Lowest level of an octomino with repulsive and attractive walls

A B ·
C D E
F G H

In the union of these 8 unit squares, a particle has the energy ∫|∇ψ|² + ∮αψ², so that ∂ψ/∂n + αψ = 0 on the boundary. Here α = −1 along the left of ACF and the bottom of FGH; and α = 5 on every other wall. Bound the lowest eigenvalue λ, in the continuum, and decide its sign. Where is the coarse lower bound's slack?

Bounds are rounded outwards (lower ones down, upper ones up). Gaps come from the printed numbers.

A constant ψ gives λ ≤ (5×6 − 1×6)/8 = 3. Along a straight run of squares, the energy per unit probability is at least the lowest level of an interval with the same length and end coefficients.

direction | runs | length | α at the ends | level ≥
along x | AB | 2 | −1, 5 | −0.9465
along x | CDE, FGH | 3 | −1, 5 | −0.9933
along y | ACF, BDG | 3 | −1, 5 | −0.9933
along y | EH | 2 | −1, 5 | −0.9465

No square's two runs are cheaper than C's, so slicing gives λ ≥ −1.9866.

From above, try a piecewise bilinear ψ with these corner values:

 0  0  0  ·
 2  1  0  0
 6  2  1  0
16  6  2  0

Summed over A to H, ∫|∇ψ|² = (16 + 4 + 84 + 12 + 4 + 624 + 84 + 16)/6 = 422/3 and ∫ψ² = (28 + 4 + 312 + 42 + 4 + 2328 + 312 + 28)/36 = 1529/18. The integral of ψ² is 296 where α = −1 and 0 where α = 5. So λ ≤ −2796/1529 ≤ −1.828.

Hersch's method gives each shared edge its own number p, and adds p∫ψ² over that edge to the energy on one side and −p∫ψ² on the other, which changes nothing in total. Each square then separates into intervals with these Robin coefficients at their ends (α at walls), and λ is at least the lowest square's level. The table gives each interval's two coefficients and its ground state, with rounded constants and coordinates measured within the square, and adds up the exact levels, each rounded down.

square | x ends: ground state | y ends: ground state | level ≥
A | (−1, 1.051): sinh(0.992(1−x) + 1.8) | (−1.198, 5): sinh(0.999(1−y) + 0.20) | −0.9843 − 0.9990 = −1.9833
B | (−1.051, 5): sinh(0.759(1−x) + 0.15) | (−1.331, 5): sinh(1.19(1−y) + 0.24) | −0.5758 − 1.4074 = −1.9832
C | (−1, 1.036): sinh(0.994(1−x) + 1.9) | (−1.023, 1.198): sinh(0.998(1−y) + 1.2) | −0.9889 − 0.9960 = −1.9849
D | (−1.036, 1.331): sinh(0.996(1−x) + 0.97) | (−1.036, 1.331): sinh(0.996(1−y) + 0.97) | −0.9923 − 0.9923 = −1.9846
E | (−1.331, 5): sinh(1.19(1−x) + 0.24) | (−1.051, 5): sinh(0.759(1−y) + 0.15) | −1.4074 − 0.5758 = −1.9832
F | (−1, 1.023): sinh(0.996(1−x) + 2.2) | (−1, 1.023): sinh(0.996(1−y) + 2.2) | −0.9929 − 0.9929 = −1.9858
G | (−1.023, 1.198): sinh(0.998(1−x) + 1.2) | (−1, 1.036): sinh(0.994(1−y) + 1.9) | −0.9960 − 0.9889 = −1.9849
H | (−1.198, 5): sinh(0.999(1−x) + 0.20) | (−1, 1.051): sinh(0.992(1−y) + 1.8) | −0.9990 − 0.9843 = −1.9833

Hence λ ≥ −1.9858, set by F. Subdividing tightens this. Each row below uses the optimal p on its grid for the lower bound, and Rayleigh–Ritz with piecewise biquadratic functions for the upper one. The best trial state's kinetic energy is 2.08. Graded parts grow as 1:3:5:… from both ends.

parts per side | numbers p | functions | lower | upper | gap/kinetic energy | time
1 | 10 | 45 | −1.9855 | −1.9826 | 0.14% | 10 ms
2 equal | 52 | 153 | −1.98538 | −1.98512 | 0.013% | 20 ms
4 graded | 232 | 561 | −1.985327 | −1.985266 | 0.0029% | 40 ms
8 graded | 976 | 2145 | −1.9853116 | −1.9853027 | 0.00043% | 0.2 s
16 graded | 4000 | 8385 | −1.9853074 | −1.9853056 | 8.7×10⁻⁵% | 0.5 s

The attraction pulls λ below zero, which the bilinear trial state is the first to prove.

With undivided squares, the best p makes all 8 levels equal, and their Lagrange multipliers act as probabilities. On the best trial state the 8 inequalities have a total slack of −1.9853056 − (−1.9855) ≈ 0.00019. The shares, uncertified, are:

square | multiplier | trial probability | slack
F | 76.9% | 76.9% | 0.2%
C, G (each) | 9.9% | 9.9% | 0.8%
D | 1.3% | 1.3% | 53.8%
A, H (each) | 0.9% | 0.9% | 0.6%
B, E (each) | 0.1% | 0.1% | 21.6%